Temple and Schur bounds for Fe₂Mn₂ as a butterfly

Sites 1, 2 are Fe³⁺ (s = 5/2); sites 3, 4 are Mn²⁺ (s = 5/2). H = Σ J Sᵢ·Sⱼ over 5 bonds (model values, cm⁻¹):
J = 15 on 1–2
J = 10 on 1–3, 2–3, 2–4
J = 9 on 1–4
Bound E(S), the lowest energy of total spin S, and find the ground state's spin.

Bounds are rounded outwards (lower ones down, upper ones up), and the squared elements w and the terms of Schur's sum are rounded up. Errors and differences come from the printed numbers.

With S(…) summing spins, H is H₀ = 15 S₁·S₂ + 10 S(1,2)·S(3,4) plus V = −S₁·S₄. If S(1,2) and S(3,4) have spins a and b, H₀ has Kambe's levels ε = 2.5 a(a+1) − 5 b(b+1) + 5 S(S+1) − 131.25. Also −S₁·S₄ ≥ −(5/2)×(5/2) = −6.25.

By Weyl, a sector's nth level is at least its nth ε − 6.25; ρ is this bound for n = 2. Its first Kambe state has ⟨H⟩ = η ≥ E, where each bond of V adds J × projection factors × the dot product of the groups it joins. V's squared elements w to other states follow from 6j symbols, and only nonzero ones are listed. Temple gives E ≥ η − Σw/(ρ − η) if η < ρ. The Schur complement gives E ≥ L if L < ρ and Σ w/(ε − 6.25 − L) ≤ η − L.

S = 2, 21 multiplets: (a, b) = (3, 5) at ε = −221.25, (4, 5) at −201.25, (2, 4) at −186.25, (5, 5) at −176.25, …
  η = −221.25 − 1×(1/2)×(1/2)×(−18) = −216.75, and ρ = −207.5.
  To (4, 5) at −201.25: w < 1.667
  To (2, 4) at −186.25: w < 4.42
  To (3, 4) at −171.25: w < 0.4584
  To (4, 4) at −151.25: w < 0.01323
  Temple: E ≥ −216.75 − 6.55863/9.25 ≥ −217.460.
  Schur: L = −217.115 works, as 1.667/9.615 + 4.42/24.615 + 0.4584/39.615 + 0.01323/59.615 ≤ 0.1734 + 0.1796 + 0.0116 + 0.0003 = 0.3649 ≤ 0.365.

S = 1, 15 multiplets: (a, b) = (4, 5) at ε = −221.25, (5, 5) at −196.25, (3, 4) at −191.25, (4, 4) at −171.25, …
  η = −221.25 − 1×(1/2)×(1/2)×(−24) = −215.25, and ρ = −202.5.
  To (5, 5) at −196.25: w = 3/8 = 0.375
  To (3, 4) at −191.25: w < 3.3951
  To (4, 4) at −171.25: w < 0.30556
  To (5, 4) at −146.25: w < 0.00077161
  Temple: E ≥ −215.25 − 4.07643161/12.75 ≥ −215.570.
  Schur: L = −215.476 works, as 0.375/12.976 + 3.3951/17.976 + 0.30556/37.976 + 0.00077161/62.976 ≤ 0.0289 + 0.18887 + 0.00805 + 0.00002 = 0.22584 ≤ 0.226.

Diagonalization certifies −216.978333 ≤ E(2) ≤ −216.978332. Errors from that upper end, relative to η − E ≈ −216.75 + 216.978332 = 0.228332, with Schur and Ritz keeping the lowest Kambe states exactly:
  Weyl: ≥ −227.5 (4608%)
  Temple: ≥ −217.460 (211%)
  1 state: ≥ −217.115 (60%), ≤ −216.75 (100%)
  2 states: ≥ −217.025 (20%), ≤ −216.829 (65%)
  3 states: ≥ −216.9823 (1.7%), ≤ −216.961 (7.6%)
  5 states: ≥ −216.978415 (0.036%), ≤ −216.97755 (0.34%)
  10 states: ≥ −216.978333 (<0.01%), ≤ −216.978331 (<0.01%)
With the true second level, about −195.84, in place of ρ, Temple's formula would give −216.75 − 6.55863/20.91 ≈ −217.064, an error of 38%.

For other spins Weyl gives E(0) ≥ −212.5 from (5, 5), E(3) ≥ −212.5 from (2, 5), E(4) ≥ −182.5 from (1, 5), and no less for the rest. So S = 2 is lowest, by between −215.476 + 216.978332 = 1.502332 and −215.25 + 216.978333 = 1.728333 cm⁻¹.